The vertical singlet–triplet gap of FCCl, by partitioning

FCCl lies in the yz plane, with z pointing from C to Cl and F on the +y side. It has F–C = 1.29 Å, C–Cl = 1.76 Å and ∠FCCl = 107°. Ĥ is the Coulomb Hamiltonian of 18 electrons (14 more are frozen) in 11 orbitals: 7a′² 8a′² 9a′² 10a′² 2a″² 11a′² 3a″² 12a′² 13a′² of Hartree–Fock (RHF) in cc-pVDZ, and the lowest 2 of the 3 virtual combinations closest to the STO-3G space. Its rounded integrals define a finite-basis problem, not the continuum one. Energies are in mEh, with totals counted from E(RHF) = −596.713 Eh. The Fock levels are 7a′ −1730 (82% on F), 8a′ −1165 (77% on Cl), 9a′ −922 (63% on F), 10a′ −780 (82% on F), 2a″ −754 (88% on F), 11a′ −681 (42% on Cl), 3a″ −504 (92% on Cl), 12a′ −502 (84% on Cl), 13a′ −429 (57% on C), 4a″ 124 (85% on C) and 14a′ 312 (59% on C). Percentages are uncertified weights of orbitals on atoms and, below, of vectors in excitations i → a of the RHF determinant (only the largest are listed). The active orbitals are then relaxed to minimize the mean energy of the two states below (CASSCF), and keep their names.

Bound G = E(triplet) − E(singlet) between the lowest states of each spin in these orbitals (labels in Cs), from growing sets of perturbatively selected configurations. Bounds are rounded outwards. Widths are taken from the printed bounds; other table entries, intermediate steps and diagnostics use unrounded values.

As an exception, the bounds on G come from the printed bounds on the two energies. The Ritz bound U is rounded up.

Each set starts from the heaviest configuration in its spin's lowest state, as found by an untimed diagonalization. The kept configurations give a Ritz bound U, with residual r. Replacing Ĥ's block among the others by anything smaller gives a lower bound, as a small Schur complement. Two choices are a flat floor q, and a scaled diagonal U + κ(D − U), with D each configuration's mean energy. The best q and κ are found from that whole block, and proved by Cholesky factorizations. For small r, the scaled bound is usually about U − e₂/κ, where e₂ = Σr²/(D − U) is the second-order correction.

The singlet (642 ¹A′ states) starts from RHF's occupations. Its largest second-order terms are 5.10 (3a″ 13a′ → 4a″ 14a′), 4.55 (13a′² → 4a″²) and 4.35 (11a′ 3a″ → 4a″ 14a′). With a residual norm of 239.95 and q = 210, the flat bound is 106.14 − √(103.86² + 239.95²) ≈ −155.4.
kept | ms | U | ‖r‖ | q | flat bound | e₂ | κ | scaled bound | state that limits κ
1 | 110 | 2.3 | 240 | 210 | −155.4 | 51.7 | 0.41 | −98.1 | 58% 3a″ → 4a″
5 | 92 | −9.9 | 216 | 244 | −134.7 | 37.0 | 0.45 | −83.0 | 48% 12a′ 13a′ → 4a″²
17 | 89 | −28.2 | 169 | 354 | −97.0 | 18.9 | 0.54 | −63.5 | 32% 3a″² 13a′ → 4a″² 14a′
53 | 100 | −43.6 | 89.1 | 379 | −70.2 | 4.10 | 0.58 | −51.6 | 28% 12a′² 13a′ → 4a″² 14a′
132 | 120 | −47.2 | 41.1 | 781 | −49.5 | 0.627 | 0.62 | −48.3 | 17% 10a′ 12a′ 13a′ → 4a″² 14a′
290 | 330 | −47.82 | 16.7 | 1211 | −48.07 | 0.0852 | 0.69 | −47.96 | 13% 9a′² 10a′² → 4a″² 14a′²
With 132 kept, the scaled bound is 0.38 under the uncertified −47.916, and the flat one 1.6. Plain U − e₂ is no bound: with 5 kept it gives −46.9, above that −47.916.

The triplet (744 ³A″ states) starts from 13a′ → 4a″. Its largest second-order terms are 20.7 (11a′ → 4a″), 18.6 (12a′ → 4a″) and 9.53 (12a′ 13a′ → 4a″ 14a′). With a residual norm of 263.04 and q = 176, the flat bound is 128.52 − √(47.48² + 263.04²) ≈ −138.8.
kept | ms | U | ‖r‖ | q | flat bound | e₂ | κ | scaled bound | state that limits κ
1 | 250 | 81.1 | 263 | 176 | −138.8 | 102 | 0.33 | −78.6 | 74% 12a′ → 4a″
6 | 210 | 44.1 | 208 | 341 | −65.4 | 35.8 | 0.43 | −30.2 | 49% 3a″ 13a′ → 4a″²
18 | 150 | 28.1 | 160 | 351 | −41.9 | 16.3 | 0.54 | −2.4 | 32% 3a″ 12a′ 13a′ → 4a″² 14a′
61 | 150 | 16.3 | 102 | 356 | −17.9 | 5.75 | 0.55 | 5.2 | 36% 3a″ 12a′ → 4a″²
150 | 170 | 11.4 | 55.7 | 366 | −1.0 | 1.40 | 0.65 | 9.0 | 5.9% 10a′² 2a″ 11a′ → 4a″² 14a′²
336 | 290 | 10.00 | 16.5 | 377 | 8.97 | 0.0992 | 0.70 | 9.84 | 15% 3a″ → 14a′
With 150 kept, the scaled bound is 0.89 under the uncertified 9.887, and the flat one 11. Plain U − e₂ is no bound: with 18 kept it gives 11.8, above that 9.887. Ignoring the signs outside the kept 150, as Gershgorin's discs do, would cut κ from 0.65 to −0.18.

Factorizations show that no other symmetry of either spin in this space falls below its bound. Row by row, with the better lower bound, G lies in [−80.9, 179.2], [−20.3, 127.1], [25.8, 91.6], [48.8, 67.9], [56.2, 59.7] and [57.66, 57.96]. The last is [1.5690, 1.5772] eV, with a width of 0.52% of the uncertified |G| = 57.80 mEh. In this space the singlet is lower, as row 3 is the first to show.

Varying ∠FCCl, with new orbitals and about 45% kept:
∠FCCl | singlet | energy | triplet | energy | G
90° | ¹A′, 94% RHF's occupations | [−23.86, −23.72] | ³A″, 77% 13a′ → 4a″ | [54.34, 54.57] | [78.06, 78.43]
107° | ¹A′, 94% RHF's occupations | [−47.96, −47.82] | ³A″, 87% 13a′ → 4a″ | [9.84, 10.00] | [57.66, 57.96]
130° | ¹A′, 93% RHF's occupations | [−18.56, −18.35] | ³A″, 91% 13a′ → 4a″ | [2.37, 2.52] | [20.72, 21.08]
150° | ¹A′, 89% RHF's occupations | [40.01, 40.28] | ³A″, 93% 13a′ → 4a″ | [23.29, 23.47] | [−16.99, −16.54]
170° | ¹A′, 59% RHF's occupations | [115.79, 116.05] | ³A″, 88% 13a′ → 4a″ | [62.46, 62.61] | [−53.59, −53.18]

So G falls at each step from 90° to 170°, and it has opposite signs at 130° and 150°.